Cutting quinazoline into fragments: lower bounds in the Hubbard model

The molecule is C₈H₆N₂, with the SMILES c1ccc2ncncc2c1. Its 10 heavy atoms, numbered in that order, have one π orbital each, and the 11 bonds are 1–2–…–10, 1–10 and 4–9. The Hamiltonian is H = −t Σ hᵢⱼ + Σ εᵢnᵢ + U Σ nᵢ↑nᵢ↓, where hᵢⱼ = Σσ (c†ᵢσ cⱼσ + h.c.) hops along a bond. Here t = 1 and U = 6, so energies are in units of t. The site energy εᵢ is −0.5 on nitrogens 5 and 7, and 0 elsewhere.

We bound E₀, the lowest energy of this finite lattice model with 10 π electrons, using interacting pieces of at most six atoms.

Bounds are rounded outwards (lower ones down, upper ones up). Gaps and percentages come from the printed numbers.

From above, the best determinant found, which breaks spin symmetry with |n↑ − n↓| up to 0.89, gives −4.551 and a Lanczos vector of spin 0 over 63,504 determinants gives E₀ ≤ −5.627, with a hopping energy of −8.61. For a lower bound, put xᵢ = nᵢ − 1 and qᵢ = xᵢ²/2. Since Σxᵢ = 0, the on-site terms equal 6Σqᵢ − 0.5x₅ − 0.5x₇ − 1, and any multiple μΣxᵢ can be subtracted. If H is cut into pieces, E₀ is at least the sum of their lowest eigenvalues, each taken over all electron numbers N and spins S (Anderson's bound).

Start with the hexagons. Each term is shared equally among those of the two pieces that contain it. Here μ = 0, which leaves a constant of −1.

piece | how many | N, S | energy ≥
−(h₁₂ + h₁,₁₀ + h₂₃ + h₃₄ + h₉,₁₀) − (1/2)h₄₉ + 6(q₁ + q₂ + q₃ + q₁₀) + 3(q₄ + q₉) | 1 | 6, 0 | −2.727
−(h₄₅ + h₅₆ + h₆₇ + h₇₈ + h₈₉) − (1/2)h₄₉ + 3(q₄ + q₉) + 6(q₅ + q₆ + q₇ + q₈) − (1/2)(x₅ + x₇) | 1 | 6, 0 | −2.740

So E₀ ≥ −1 − 2.727 − 2.740 = −6.467.

The next table tunes the shares, then adds a free-electron piece that spans the whole graph (its minimum is −Σ|one-electron levels|), and then lets overlapping pieces trade terms Sᵢ·Sⱼ, xᵢxⱼ and longer hops that cancel in the sum. Each entry has its own tuned μ.

pieces | how many | atoms in each | equal | tuned | free piece | trades | gap/hopping energy | seconds
bonds | 11 | 2 | −12.69 | −12.64 | −11.08 | −11.08 | 63% | 1.4
stars (an atom and its neighbours) | 10 | 3–4 | −7.90 | −6.76 | −6.76 | −6.74 | 13% | 2.7
connected triples | 14 | 3 | −8.37 | −7.38 | −7.38 | −7.37 | 20% | 3.2
hexagons | 2 | 6 | −6.47 | −6.47 | −6.47 | −6.47 | 9.8% | 3.8
connected sets of four | 20 | 4 | −8.25 | −6.46 | −6.46 | −6.31 | 7.9% | 21
bonds with all their neighbours | 11 | 4–6 | −7.63 | −6.32 | −6.32 | −6.19 | 6.5% | 17

For the bonds with all their neighbours, the three steps remove 65%, 0% and 6% of the equal shares' gap. The connected sets of four end above the hexagons, although the latter have up to six atoms.

Here is a whole certificate on the bonds with all their neighbours, with the shares from the column “tuned” rounded. Here μ = −0.08, which leaves a constant of −1. A piece's slack is its mean in the trial state less its bound.

piece | copies | N, S | energy ≥ | slack
−0.29h₁₂ − 0.5h₂₃ − 0.17h₃₄ + 0.41q₁ + 2.92q₂ + 2.38q₃ − 0.1q₄ + 0.02x₂ + 0.01x₃ | 1 | 3, 1/2 | −0.486 | 0.057
−0.42h₁₂ − 0.23(h₁,₁₀ + h₂₃) + 2.39q₁ + 2.36q₂ + 0.19q₃ + 0.21q₁₀ + 0.05x₁ + 0.08x₂ + 0.06(x₃ + x₁₀) | 1 | 4, 0 | −0.444 | 0.047
−0.29h₁₂ − 0.5h₁,₁₀ − 0.17h₉,₁₀ + 2.93q₁ + 0.41q₂ − 0.1q₉ + 2.36q₁₀ − 0.01(x₁ + x₁₀) | 1 | 5, 1/2 | −0.487 | 0.057
−0.27h₁,₁₀ − 0.25h₄₉ − 0.29h₈₉ − 0.54h₉,₁₀ + 0.27q₁ + 0.07q₄ + 0.37q₈ + 3.09q₉ + 3.02q₁₀ + 0.04x₁ + 0.03(x₄ + x₁₀) + 0.06(x₈ + x₉) | 1 | 5, 1/2 | −0.620 | 0.094
−0.27h₂₃ − 0.53h₃₄ − 0.28h₄₅ − 0.24h₄₉ + 0.31q₂ + 3.03q₃ + 2.97q₄ + 0.38q₅ + 0.01q₉ − 0.02(x₂ + x₉) − 0.01x₃ + 0.01x₄ − 0.05x₅ | 1 | 5, 1/2 | −0.607 | 0.092
−0.29(h₃₄ + h₅₆) − 0.56h₄₅ − 0.25h₄₉ + 0.39q₃ + 3.09q₄ + 3.21q₅ + 0.33q₆ + 0.02(x₃ + x₉) + 0.04x₄ − 0.13x₅ + 0.03x₆ | 1 | 5, 1/2 | −0.645 | 0.098
−0.01(h₃₄ + h₄₅ + h₈₉ + h₉,₁₀) − 0.02h₄₉ + 0.01(q₃ + q₅ + q₈ + q₁₀) + 0.1(q₄ + q₉) | 1 | 6, 0 | −0.030 | 0.006
−0.15h₄₅ − 0.45h₅₆ − 0.26h₆₇ − 0.09q₄ + 2.16q₅ + 2.6q₆ + 0.37q₇ − 0.09x₅ + 0.09x₆ − 0.01x₇ | 1 | 5, 1/2 | −0.439 | 0.053
−0.24h₄₉ − 0.29h₇₈ − 0.55h₈₉ − 0.28h₉,₁₀ − 0.04q₄ + 0.35q₇ + 3.19q₈ + 2.99q₉ + 0.4q₁₀ − 0.02x₇ + 0.11x₈ + 0.02x₉ | 1 | 5, 1/2 | −0.631 | 0.095
−0.26(h₅₆ + h₇₈) − 0.48h₆₇ + 0.24q₅ + 2.7q₆ + 2.68q₇ + 0.25q₈ − 0.15x₅ − 0.05x₆ − 0.27x₇ − 0.14x₈ | 1 | 4, 0 | −0.506 | 0.053
−0.26h₆₇ − 0.45h₇₈ − 0.15h₈₉ + 0.37q₆ + 2.6q₇ + 2.18q₈ − 0.09q₉ + 0.01x₆ − 0.12x₇ + 0.05x₈ | 1 | 3, 1/2 | −0.437 | 0.053

So E₀ ≥ −1 − 0.486 − 0.444 − 0.487 − 0.620 − 0.607 − 0.645 − 0.030 − 0.439 − 0.631 − 0.506 − 0.437 = −6.332. The slacks add up to 0.705, which is this certificate's gap, and 14% of that lies in the piece on {3, 4, 5, 6, 9}. The best entry in the table of all the cuts gives −6.19 ≤ E₀ ≤ −5.627.